Bosons with pair hopping on the kagome lattice at filling 1/2

Each site of the infinite kagome lattice (corner-sharing triangles) holds any number of bosons, n = b†b. A site has 4 neighbours.
H = −Σ_⟨ij⟩ K_ij + Σ u_i, with K_ij = b_i†b_j + (1/8)b_i†²b_j² + h.c. and u = 2n(n − 1).
Bound e, the lowest energy per site at mean density ⟨n⟩ = 1/2.

Bounds and percentage ranges are rounded outwards (lower ends down, upper ends up). Gaps and other percentages come from the printed numbers.

Anderson's bound writes H as a sum of overlapping cluster Hamiltonians h, each at least its lowest level. A chemical potential handles the density: replacing u by v = u + 3n shifts e by 1.5. Each h conserves N = Σ n, so small N can be diagonalized (levels at or near the minimum are rounded down, to certified floors). For the tail of large N, h is bounded by a sum of one-site floors, since K_ij ≤ κ_i + κ_j with κ = (7/8)n + (1/8)n².
A bond has h = −K₁₂ + ¼(v₁ + v₂). On |1, 1⟩, |2, 0⟩ (symmetrized) it is [3/2, −2; −2, 9/4]. For N = 0…2 the lowest levels are 0, −0.2501, −0.16. For whole n the floor is 0.375n² − 0.625n ≥ 0.6n − 0.95 on each end, so h ≥ 0.6N − 1.9, which is at least −0.1 from N = 3 on. So e ≥ −1.5 + 2 × (−0.2501) ≥ −2.001.

For the star of bonds around a site, let h be 0.54u + 1.51n at the centre, plus the mean of 0.46u + 1.5n − 2K over its 4 neighbours. For N = 0…5 the lowest levels are 0, −0.207, −0.3022, −0.3017, −0.21, −0.027, and none is below 0.248 from there to N = 8. For whole n the floor is 0.83n² − 1.32n ≥ 0.3n − 0.79 on the centre and 0.1675n² − 0.2925n ≥ 0.3n − 0.515 on each of 4 tips, so h ≥ 0.3N − 2.85, which is at least −0.15 from N = 9 on. The stars add up to H with u replaced by u + 3.01n, so e ≥ −1.505 − 0.3022 ≥ −1.808.

Trial states bound e from above. The best Gutzwiller product of one-site states that was found has probabilities P(0), P(1), … ≈ 0.570, 0.365, 0.060, 0.005, <0.001, … with |⟨b⟩| = 0.70. From its unrounded amplitudes, on-site energy 0.3 and hopping −2.01 give e ≤ −1.710. Products of clusters of 2 sites, holding 1/4 of the bonds, give −1.713. Those of 3 sites, holding 1/2 of the bonds, give −1.719.

In the table, a cluster's bonds first have equal weights within a class, each with its share of its ends. Then each u, n and bond gets its own weight. The chemical potential is optimized for every entry. Sectors up to the listed N are certified one by one, on symmetric states, which hold the lowest level by Perron–Frobenius. A double star is a bond and every bond that touches it. A star's rim is the bonds among its tips. 'With all neighbours' adds every adjacent site, and all bonds among them. Gaps from the reweighted bounds to −1.719 are relative to T = 2.00, the size of the hopping energy in the cluster product.
clusters | sites | N ≤ | states in the largest sector | e ≥ (equal) | e ≥ (reweighted) | gap | seconds
bonds | 2 | 24 | 13 | −2.001 | −2.001 | 14% | 0.07
triangles | 3 | 5 | 5 | −1.859 | −1.859 | 7.0% | 0.03
stars | 5 | 8 | 53 | −1.808 | −1.807 | 4.4% | 0.09
stars with their rims | 5 | 8 | 92 | −1.812 | −1.807 | 4.4% | 0.1
double stars | 7 | 12 | 3322 | −1.788 | −1.785 | 3.3% | 1
bonds with all neighbours | 7 | 12 | 3322 | −1.794 | −1.785 | 3.3% | 1
triangles with all neighbours | 9 | 16 | 26598 | −1.784 | −1.772 | 2.7% | 9

Once averaged over the lattice's symmetries, a state has the same ⟨n⟩, ⟨u⟩ and ⟨K⟩ throughout each class, and reweighting exploits that. The optimum of the equally weighted triangles with all neighbours has these uncertified averages:
part | averages | its best share of the class's u or K
α: 3 sites of degree 4 | ⟨n⟩ = 0.49, ⟨u⟩ = 0.225 | 0.76
β: 6 sites of degree 2 | ⟨n⟩ = 0.51, ⟨u⟩ = 0.206 | 0.24
3 bonds α–α | ⟨K⟩ = 0.97 | 0.47
6 bonds α–β | ⟨K⟩ = 1.00 | 0.53
3 bonds β–β | ⟨K⟩ = 1.03 | <0.01
After reweighting, ⟨u⟩ = 0.235 on sites and ⟨K⟩ = 1.00 to 1.01 on bonds. Leaving the weights of n, of u or of the bonds unoptimized gives −1.780, −1.781 or −1.783. With all weights free, also making equivalent sites agree on every P(n) up to n = 4 adds nothing visible. At the reweighted optimum (−1.772) the 9-site cluster has N = 4 and 5 with weights 0.50 and 0.50, and P(n) ≈ 0.556, 0.390, 0.052, 0.002, <0.001, … on a site of degree 4, against 0.567, 0.371, 0.058, 0.004, <0.001, … in the cluster product. Thus −1.772 ≤ e ≤ −1.719, and the Gutzwiller bound is too high by 0.45% to 3.1% of T.

With the hopping scaled by s, using reweighted double stars:
s | e ≥ | Gutzwiller e ≤ | its largest |⟨b⟩|
1/4 | −0.363 | −0.316 | 0.62
1/2 | −0.808 | −0.740 | 0.67
3/4 | −1.288 | −1.214 | 0.69
5/4 | −2.291 | −2.217 | 0.70
As e is concave in s, the true hopping energy at s = 1 is at least (−2.291 + 1.719)/0.25 = −2.288 and at most (−1.719 + 0.808)/0.5 = −1.822.